Density-matrix conditions for a 10-site piece of the triangular lattice in the Hubbard model

The sites, with one orbital each, lie on a triangular grid:

   1       2
 3   4   5   6
   7       8
 9  10

The 14 nearest-neighbour bonds are 3–4–5–6, 9–10, 1–3, 1–4, 2–5, 2–6, 3–7, 4–7, 5–8, 6–8, 7–9 and 7–10. The Hamiltonian is H = −t Σ hᵢⱼ + Σ εᵢnᵢ + U Σ nᵢ↑nᵢ↓, where hᵢⱼ = Σσ (c†ᵢσ cⱼσ + h.c.) hops along a bond. Here t = −1 and U = 3, so energies are in units of |t|. The site energy εᵢ is −1 on site 7, and 0 elsewhere.

We bound E₀, the lowest energy of this finite lattice model with 12 electrons and any spin, by minimizing ⟨H⟩ under conditions that every two-electron density matrix obeys. The dual solutions are verified in interval arithmetic.

Bounds are rounded outwards (lower ones down, upper ones up). Gaps, gains and their percentages come from the printed numbers.

The one-electron levels are −2.462, −1.777, −1.346, −1, −0.728, −0.421, 0, 1.439, 2.357 and 2.938, so 12 free electrons close a shell below a gap of 0.421. The best determinant found, which breaks spin symmetry with |n↑ − n↓| up to 0.65, gives E₀ ≤ −4.926 and a Lanczos vector of spin 0 over 44,100 determinants gives E₀ ≤ −5.759, a correlation energy of 0.833.

Averaged over spin rotations and the four permutations of the sites that preserve H, the one- and two-electron density matrices have 1331 distinct entries, which fix ⟨H⟩ and are tied by ⟨Σnᵢ⟩ = 12 and ⟨c†c(Σnᵢ − 12)⟩ = 0. Condition D asks for ⟨A†A⟩ ≥ 0 for every combination A of products cc, which gives blocks of 55 singlet and 45 triplet pairs. Alone, it lets all 66 electron pairs take the ground state of two electrons with the one-body terms divided by 11. That energy is at least −0.3836 for a singlet and −0.3855 for a triplet, so E₀ ≥ 66×(−0.3855) = −25.4430. This puts 6.00 electrons in one orbital.

Q does the same for c†c†, and G for c†c less a constant, with 100 charge and 100 spin operators. T1 and T2 ask for ⟨A†A + AA†⟩ ≥ 0 with A made of ccc or of c†cc, in which three-electron terms cancel; T2 has 1000 spin-½ and 450 spin-3/2 operators. Symmetry splits the blocks further.

conditions | largest block | seconds | E₀ ≥ | gap/correlation energy
DQ | 38 | 1.2 | −7.468 | 205%
DG | 66 | 2.2 | −6.417 | 79%
DQG | 66 | 2.5 | −6.154 | 47%
DQG + T1 | 184 | 8.6 | −5.977 | 26%
DQG + T2 terms within a bond | 71 | 2.8 | −6.139 | 46%
DQG + T2 terms on any two sites | 182 | 4.6 | −6.076 | 38%
DQG + T1 + T2 | 560 | 130 | −5.843 | 10%

The optima found violate the missing conditions by these lowest eigenvalues, for A with a unit vector of coefficients over distinct products of spin orbitals.

optimum | Q (singlet, triplet) | G (charge, spin) | T1 (spin ½, 3/2) | T2 (spin ½, 3/2)
D | −5.0, −2.0 | −30, −8.0 | −5.0, −2.0 | −30, −8.0
DQ | imposed | −0.26, −0.30 | −0.11, −0.042 | −0.37, −0.34
DG | −0.16, −0.017 | imposed | −0.15, −0.032 | −0.17, −0.047
DQG | imposed | imposed | −0.031, −0.026 | −0.045, −0.034
DQG + T1 | imposed | imposed | imposed | −0.021, −0.023

A most violated T2 operator at the DQG optimum has 0.3%, 60.9% and 38.8% of its weight on one, two and three sites. Of the 0.311 that T1 and T2 gain together, T1 alone brings 57% and T2 within bonds 5%. Taking one block out of DQG lowers its unrounded bound by 0.304 for G's spin block, 0.227 for Q's singlets, 0.061 for D's singlets, 0.042 for G's charge block and 0.010 for Q's triplets, and by under 0.001 for D's triplets. Some of the uncertified optimal moments compare with the symmetry-averaged trial state's as follows.

moment | DQ | DQG | all five | trial state
⟨n₁⟩ | 1.166 | 1.144 | 1.132 | 1.139
⟨n₂⟩ | 1.123 | 1.106 | 1.114 | 1.116
⟨n₃⟩ | 1.234 | 1.247 | 1.253 | 1.266
⟨n₄⟩ | 1.161 | 1.182 | 1.169 | 1.173
⟨n₅⟩ | 1.186 | 1.207 | 1.199 | 1.203
⟨n₁↑n₁↓⟩ | 0.185 | 0.195 | 0.202 | 0.212
⟨n₂↑n₂↓⟩ | 0.144 | 0.160 | 0.175 | 0.180
⟨n₃↑n₃↓⟩ | 0.253 | 0.304 | 0.322 | 0.338
⟨n₄↑n₄↓⟩ | 0.188 | 0.255 | 0.266 | 0.278
⟨n₅↑n₅↓⟩ | 0.210 | 0.272 | 0.287 | 0.296
⟨h₁₃⟩ | −1.209 | −1.078 | −1.155 | −1.196
⟨h₁₄⟩ | −0.678 | −0.686 | −0.571 | −0.548
⟨h₂₅⟩ | −0.784 | −0.790 | −0.795 | −0.837
⟨h₂₆⟩ | −0.957 | −0.908 | −0.923 | −0.920
⟨h₃₄⟩ | −1.026 | −1.070 | −1.084 | −1.109
⟨S₁·S₃⟩ | −0.525 | −0.258 | −0.255 | −0.261
⟨S₁·S₄⟩ | −0.143 | −0.084 | −0.008 | 0.009
⟨S₂·S₅⟩ | −0.225 | −0.149 | −0.154 | −0.195
⟨S₂·S₆⟩ | −0.337 | −0.190 | −0.215 | −0.252
natural occupation 5 | 1.849 | 1.788 | 1.869 | 1.913
natural occupation 6 | 1.211 | 1.271 | 1.110 | 1.018
natural occupation 7 | 1.000 | 0.952 | 0.998 | 1.000
natural occupation 8 | 0.072 | 0.128 | 0.129 | 0.119

As U varies, the first three rungs give these lower bounds.

U | best determinant | trial spin | E₀ ≤ | DQ | DG | DQG | last gap/correlation energy
−4 | −31.600 | 0 | −32.971 | −123.066 | −33.289 | −33.193 | 16%
1 | −11.661 | 0 | −11.786 | −12.205 | −11.879 | −11.822 | 29%
2 | −8.212 | 0 | −8.622 | −9.728 | −8.983 | −8.845 | 54%
4 | −1.840 | 0 | −3.072 | −5.295 | −4.103 | −3.642 | 46%
8 | 8.461 | 0 | 6.589 | 3.057 | 3.457 | 5.498 | 58%
16 | 25.814 | 0 | 23.855 | 19.304 | 15.221 | 22.312 | 79%